Quantum Max Cut on a graph with 6 vertices and 9 edges

On 6 qubits, hᵢⱼ = (1 − SWAPᵢⱼ)/2 projects on a singlet. Bound the top eigenvalue λ of Σ hᵢⱼ over the 9 edges 1–2, 1–3, 2–3, 2–6, 3–4, 3–5, 4–5, 4–6, 5–6.

Bounds are rounded outwards (lower ones down, upper ones up). Percentages come from the printed bounds, and the share of λ that the matching achieves is rounded down.

Any state's score bounds λ from below. A maximum cut, {1,3,6} | {2,4,5}, misses 1–3, 4–5, and scores 7/2 as a product state. Singlets on the matching 1–2, 3–5, 4–6 leave 1/4 on the other edges, and score 3 + 6/4 = 4.5.

From above, a star of d edges has Σh ≤ (d+1)/2, so the positive parts of 2⟨h⟩ − 1 form a fractional matching. Its dual, yᵢ + yⱼ ≥ 1 with y = 1/2 on every vertex, gives λ ≤ (9 + 3)/2 = 6.

Squares of Hermitian operators are nonnegative, and expand by h² = h and {hᵢⱼ, hᵢₖ} = (hᵢⱼ + hᵢₖ − hⱼₖ)/2.
  (2 − (h₂₆ + h₄₆ + h₅₆))² = 4 − 2(h₂₆ + h₄₆ + h₅₆) − 0.5(h₂₄ + h₂₅ + h₄₅), weight 3
  (3 − 2(h₁₂ + h₁₃ + h₂₃))² = 9 − 6(h₁₂ + h₁₃ + h₂₃), weight 1
  (3 − 2(h₃₄ + h₃₅ + h₄₅))² = 9 − 6(h₃₄ + h₃₅ + h₄₅), weight 1
The weighted sum is ≥ 0, with constant 3×4 + 9 + 9 = 30. Dropping non-edges, each coefficient of −h should reach 6:
  1–2: 6
  1–3: 6
  2–3: 6
  2–6: 3×2 = 6
  3–4, 3–5: 6
  4–5: 3×0.5 + 6 = 7.5
  4–6, 5–6: 3×2 = 6
So λ ≤ 30/6 = 5.

Diagonalization certifies 4.85078 ≤ λ ≤ 4.85079. Measured from the lower end, the stars are 24% off and these squares 3.1%. At level k of a hierarchy, a semidefinite program finds the best sum of squares of degree-k polynomials in Paulis or swaps:
  Pauli level 1 (11 moments): λ ≤ 6.2477, 29% off
  swap level 1 (38 moments): λ ≤ 4.85129, 0.011% off
  Pauli level 2 (38 moments): λ ≤ 4.85079, <0.001% off
  swap level 2 (47 moments): λ ≤ 4.85079, <0.001% off

Total spin 3 scores 0. For each lower total spin S, the top eigenvalue, and its bound from swap level 1 with ⟨hS²⟩ = S(S+1)⟨h⟩ imposed:
  S = 2, irrep [5,1], dimension 6 − 1 = 5: x/2 ≈ 2.781, where x² − 7x + 8 = 0; bound 2.781
  S = 1, irrep [4,2], dimension 15 − 6 = 9: 4.527; bound 4.528
  S = 0, irrep [3,3], dimension 20 − 15 = 5: x/2 ≈ 4.851, where x² − 13x + 32 = 0; bound 4.851
Only S = 0 has a bound reaching λ.

By the printed squares alone, the matching achieves 4.5/5 ≥ 90.0% of λ.